Is there a bond in the 12oφ state of LiH³⁺?

An electron in ℝ³ has H = −½Δ − 3/r_A − 1/r_B in atomic units, with A and B fixed R apart. In ξ = (r_A+r_B)/R and η = (r_B−r_A)/R, the level that becomes 12o in the united atom, 12oφ, has axial angular momentum m = 3, no node in ξ and 8 nodes in η. With its energy E(R), does W = E + 3/R have a well, or dip under its limit at infinite R?

Bounds are rounded outwards (lower ones down, upper ones up), with the well's depth rounded down and distances after "good to" up. The percentage comes from the printed numbers.

The levels 4fφ, 5gφ, … differ only in η nodes and never cross. At large R the first 8 go to A's n = 4 to 11, so 12oφ ends at −1/32 on B (in a tie B's state is lower, as it feels the larger neighbour), with n = 4 and parabolic numbers n₁ = 0, n₂ = 0. There W ≈ −1/32 + 360/R³ (uncertified), which repels at long range through the n = 4 state's quadrupole.

With E = −2p²/R², 2r_Ar_B(H−E) is the sum of X = −∂(ξ²−1)∂ + 9/(ξ²−1) + p²(ξ²−1) − 4Rξ on ξ > 1 and Y = −∂(1−η²)∂ + 9/(1−η²) + p²(1−η²) − 2Rη on |η| < 1. X's lowest eigenvalue α and Y's ninth β grow with p and cancel at the level, so 12oφ lies above a trial energy exactly when α + β > 0 there. On Laguerre and Legendre series, X and Y are diagonal plus a sum of squares. Dropping the squares beyond a cut gives exact floors under α and β, and zeroing the coefficients beyond it gives ceilings.
An uncertified scan of the curve suggests three distances, and their energies the trial value W = −0.023972, where p² = 1.5R + 0.011986R²:
R = 95, p² ≈ 250.67: α ≥ −304.43 and β ≥ 304.44, so α + β ≥ 0.01.
R = 100, p² ≈ 269.86: α ≤ −320.353 and β ≤ 320.342, so α + β ≤ −0.011.
R = 105, p² ≈ 289.65: α ≥ −336.26 and β ≥ 336.47, so α + β ≥ 0.21.
So W is under −0.023972 at 100 but above it at 95 and 105, and has a minimum between. Shorter cuts at N Laguerre and L Legendre terms show how many that takes:
N | L | W(95) ≥ | W(100) ≤ | W(105) ≥ | well? | time
3 | 16 | −0.0384953 | −0.0226190 | −0.0478222 | undecided | 8 ms
3 | 18 | −0.0306052 | −0.0233504 | −0.0312679 | undecided | 8 ms
3 | 20 | −0.0249080 | −0.0237685 | −0.0252425 | undecided | 8 ms
3 | 23 | −0.0241652 | −0.0239571 | −0.0242192 | undecided | 9 ms
4 | 26 | −0.0239727 | −0.0239738 | −0.0239403 | yes | 10 ms
5 | 29 | −0.0239694 | −0.0239742 | −0.0239362 | yes | 10 ms

Closer triples narrow it. W(98) is at least 5.5×10⁻⁹ under W(97) and 3.6×10⁻⁶ under W(99). W(97.4) is at least 1.6×10⁻⁷ under W(97.2) and 6.7×10⁻⁹ under W(97.6). So a minimum lies within 0.2 of 97.4, where W ≤ −0.0239845.

Here are more enclosures along 12oφ. The kinetic energy T, and W's slope, which the virial theorem gives as −(W+T)/R from unrounded values, are uncertified.
R | E | W + 1/32 | T | slope
58 | [−0.0634, −0.0633] | [0.0195, 0.0197] | 0.0619 | −0.00087
78 | [−0.06047, −0.06046] | [0.00924, 0.00926] | 0.0421 | −0.00026
98 | [−0.054597, −0.054596] | [0.007265, 0.007267] | 0.0238 | 2.0×10⁻⁶
106 | [−0.052236, −0.052235] | [0.007315, 0.007317] | 0.0238 | 1.2×10⁻⁶
120 | [−0.049331, −0.049330] | [0.006919, 0.006920] | 0.0305 | −5.1×10⁻⁵
160 | [−0.04533, −0.04532] | [0.00467, 0.00468] | 0.0347 | −5.1×10⁻⁵
240 | [−0.04213, −0.04212] | [0.00162, 0.00163] | 0.0363 | −2.8×10⁻⁵

To cover the gaps between these points, note that the product RE falls as R grows, with slope −T. So a floor under E at R keeps W ≥ −0.02403 inwards as far as (RE + 3)/(−0.02403):
E(106) ≥ −0.052236 gives RW ≥ −2.537016, good to 105.58.
E(105.58) ≥ −0.052349 gives RW ≥ −2.52700742, good to 105.17.
E(105.17) ≥ −0.052461 gives RW ≥ −2.51732337, good to 104.76.
E(104.76) ≥ −0.052575 gives RW ≥ −2.507757, good to 104.36.
E(104.36) ≥ −0.052687 gives RW ≥ −2.49841532, good to 103.98.
E(103.98) ≥ −0.052794 gives RW ≥ −2.48952012, good to 103.61.
E(103.61) ≥ −0.0529 gives RW ≥ −2.480969, good to 103.25.
E(103.25) ≥ −0.053003 gives RW ≥ −2.47255975, good to 102.9.
E(102.9) ≥ −0.053105 gives RW ≥ −2.4645045, good to 102.56.
E(102.56) ≥ −0.053204 gives RW ≥ −2.45660224, good to 102.24.
In all, 68 steps reach 0, the shortest 0.18 long at R = 98.2. W ≥ −0.023993 takes 181 steps (1.8 s). W ≥ −0.023986 takes 466 steps (4.7 s).

So the least W for R ≤ 106 is in [−0.023986, −0.0239845], a gap of 2.9% of the depth 5.11×10⁻⁵ that comes next. Leaving the well outwards costs at least 5.11×10⁻⁵ hartree, as W(106) ≥ −0.0239334. Its bottom is at least 0.0072 above −1/32, so this well is only metastable.